Order of two Bloch levels at k = (1, 0, 1/2) in a base-centred orthorhombic lattice with space group Cmcm

A particle in the infinite continuum has H = −∇² + V, with

V = 4 C₁ + 3 C₂
C₁ = cos x cos y
C₂ = cos 3x sin y sin z

The coordinates are the phases bᵢ·r of the conventional cell's reciprocal basis, so ∇² = ∂x² + 1.5∂y² + 2∂z², with energies in units of ħ²b₁²/2m. Reciprocal vectors G = (h, j, l) have integer entries with h + j even, and |G|² = h² + 1.5j² + 2l².

At Bloch vector k = (1, 0, 1/2), sector A is even under (x, y, z) → (−x, y, z), and odd under (−x, −y, −z). Sector B is odd under (−x, y, z) and (−x, −y, −z). Bound their lowest levels, E_A and E_B, and Δ = E_B − E_A.

Bounds are rounded outwards (lower ones down, upper ones up), and each term in a sum's upper bound is rounded up. Percentages and bounds on Δ come from the printed numbers.

Term by term V ≥ −(4×1 + 3×1) = −7, and subdividing the cell proves V ≥ v = −5.01.

Sector A has symmetrized waves of kinetic energy 1.5, 2, 2, …, of which eleven are needed.

function | kinetic energy t | mean square
f₁ = cos x sin(z/2) | 1.5 | 1/4
f₂ = sin(y + z/2) | 2 | 1/2
f₃ = sin(y − z/2) | 2 | 1/2
f₄ = cos 2x sin(y + z/2) | 6 | 1/4
f₅ = cos 2x sin(y − z/2) | 6 | 1/4
f₆ = cos 2x sin(y + 3z/2) | 10 | 1/4
f₇ = cos 2x sin(y − 3z/2) | 10 | 1/4
f₈ = cos 4x sin(y + z/2) | 18 | 1/4
f₉ = cos 4x sin(y − z/2) | 18 | 1/4
f₁₀ = cos 4x sin(y + 3z/2) | 22 | 1/4
f₁₁ = cos 4x sin(y − 3z/2) | 22 | 1/4

C₁f₁ = (1/4) f₂ − (1/4) f₃ + (1/4) f₄ − (1/4) f₅
C₂f₁ = (1/8) f₄ + (1/8) f₅ − (1/8) f₆ − (1/8) f₇ + (1/8) f₈ + (1/8) f₉ − (1/8) f₁₀ − (1/8) f₁₁
Vf₁ = f₂ − f₃ + 1.375 f₄ − 0.625 f₅ − 0.375 f₆ − 0.375 f₇ + 0.375 f₈ + 0.375 f₉ − 0.375 f₁₀ − 0.375 f₁₁

So f₁ has energy θ = 1.5, and squared couplings (after normalization) w₂ = 1²×2 = 2, w₃ = 1²×2 = 2, w₄ = 1.375² = 1.890625, w₅ = 0.625² = 0.390625, w₆ = 0.375² = 0.140625, w₇ = 0.375² = 0.140625, w₈ = 0.375² = 0.140625, w₉ = 0.375² = 0.140625, w₁₀ = 0.375² = 0.140625 and w₁₁ = 0.375² = 0.140625. W = V − v is nonnegative with mean 5.01 in f₁, so Cauchy–Schwarz gives W ≥ |Wf₁⟩⟨Wf₁|/⟨f₁, Wf₁⟩ (Aronszajn). This rank-one term lifts the lowest level of −∇² + v from −3.51 to at least E, for any E between that and the next level, −3.01, at which Σ w/(t + v − E) ≤ 5.01²/(E + 3.51) − 5.01. At E = −3.09 the left side is 4/0.08 + 2.28125/4.08 + 0.28125/8.08 + 0.28125/16.08 + 0.28125/20.08 ≤ 50.000 + 0.560 + 0.035 + 0.018 + 0.015 = 50.628 and the right is at least 54.752, so E_A ≥ −3.09. V averages 0 in f₂, so f₁ + u f₂ has energy (1.5 + 4 u + 4 u²)/(1 + 2 u²), and u = −0.59 gives E_A ≤ 0.32.

Sector B starts at t = 1.5, 5.5, 6, …, of which nine are needed.

function | t | mean square
g₁ = sin x cos(z/2) | 1.5 | 1/4
g₂ = sin 2x cos(y + z/2) | 6 | 1/4
g₃ = sin 2x cos(y − z/2) | 6 | 1/4
g₄ = sin 2x cos(y + 3z/2) | 10 | 1/4
g₅ = sin 2x cos(y − 3z/2) | 10 | 1/4
g₆ = sin 4x cos(y + z/2) | 18 | 1/4
g₇ = sin 4x cos(y − z/2) | 18 | 1/4
g₈ = sin 4x cos(y + 3z/2) | 22 | 1/4
g₉ = sin 4x cos(y − 3z/2) | 22 | 1/4

C₁g₁ = (1/4) g₂ + (1/4) g₃
C₂g₁ = (1/8) g₂ − (1/8) g₃ + (1/8) g₄ − (1/8) g₅ − (1/8) g₆ + (1/8) g₇ − (1/8) g₈ + (1/8) g₉
Vg₁ = 1.375 g₂ + 0.625 g₃ + 0.375 g₄ − 0.375 g₅ − 0.375 g₆ + 0.375 g₇ − 0.375 g₈ + 0.375 g₉

Here θ = 1.5, and w₂ = 1.375² = 1.890625, w₃ = 0.625² = 0.390625, w₄ = 0.375² = 0.140625, w₅ = 0.375² = 0.140625, w₆ = 0.375² = 0.140625, w₇ = 0.375² = 0.140625, w₈ = 0.375² = 0.140625 and w₉ = 0.375² = 0.140625. Now W has mean 5.01, and E = −0.07 lies between −3.51 and 0.49. The sum is 2.28125/1.06 + 0.28125/5.06 + 0.28125/13.06 + 0.28125/17.06 ≤ 2.153 + 0.056 + 0.022 + 0.017 = 2.248, against 5.01²/3.44 − 5.01 ≥ 2.286, so E_B ≥ −0.07. V averages 0 in g₂, so g₁ + u g₂ has energy (1.5 + 2.75 u + 6 u²)/(1 + u²), and u = −0.28 gives E_B ≤ 1.12.

So far −0.39 ≤ Δ ≤ 4.21, which leaves the order open. Now let P project on a sector's n functions of least kinetic energy, listed above or not. Ritz's upper bound ignores the rest. Schur's lower bound keeps the couplings to them, but lowers V to −5.01 among them. Aronszajn's lowers W = V + 5.01 ≥ 0 to WP(PWP)⁻¹PW, and also bounds the second level, which Temple's inequality needs.

sector | n | Ritz (upper) | Schur | Aronszajn | Temple | (upper − best lower)/splitting | time
A | 1 | 1.50 | −3.85 | −3.09 | no bound | 286% | 4 ms
A | 3 | −0.26 | −1.18 | −1.01 | −4.08 | 47% | 4 ms
A | 8 | −0.47 | −0.91 | −0.82 | −1.92 | 22% | 4 ms
A | 21 | −0.629 | −0.673 | −0.671 | −0.913 | 2.6% | 6 ms
A | 48 | −0.6619 | −0.6631 | −0.6630 | −0.6759 | 0.069% | 10 ms
A | 108 | −0.662866 | −0.662898 | −0.662898 | −0.663572 | 0.0020% | 27 ms
B | 1 | 1.50 | −0.33 | −0.07 | no bound | 98% | 4 ms
B | 4 | 1.04 | 0.80 | 0.84 | 0.18 | 12% | 4 ms
B | 9 | 0.979 | 0.924 | 0.926 | 0.795 | 3.3% | 4 ms
B | 21 | 0.954 | 0.936 | 0.936 | 0.873 | 1.1% | 6 ms
B | 47 | 0.9419 | 0.9401 | 0.9402 | 0.9292 | 0.11% | 10 ms
B | 110 | 0.940444 | 0.940428 | 0.940428 | 0.940225 | 0.0010% | 26 ms

Hence 1.603294 ≤ Δ ≤ 1.603342, and A is lower. Among all the levels at this k (uncertified), E_A is shared by bands 1 and 2 and E_B is shared by bands 3 and 4.

First-order perturbation theory gives Δ = 0, missing the splitting. Second order gives 1.5 − 4/0.5 − 2.28125/4.5 − 0.28125/8.5 − 0.28125/16.5 − 0.28125/20.5 ≈ −7.0708 for A, which is provably too low, by about 400% of |Δ|. For B it gives 1.5 − 2.28125/4.5 − 0.28125/8.5 − 0.28125/16.5 − 0.28125/20.5 ≈ 0.9292, which is provably too low, by about 0.70% of |Δ|.

Against E_A ≈ −0.663, at n = 8 the Ritz value, −0.471, is 0.192 too high and the Schur bound, −0.907, is 0.244 too low. The omitted part of the state has mean kinetic energy 8.8 and mean potential −0.3 (uncertified), where the bound assumes −5.01. Giving every omitted function the least of their kinetic energies, 7.5, makes the Schur bound −1.056, which multiplies its error by 1.6. Using the floor −7 instead makes the Schur bound −1.308, which multiplies its error by 2.6.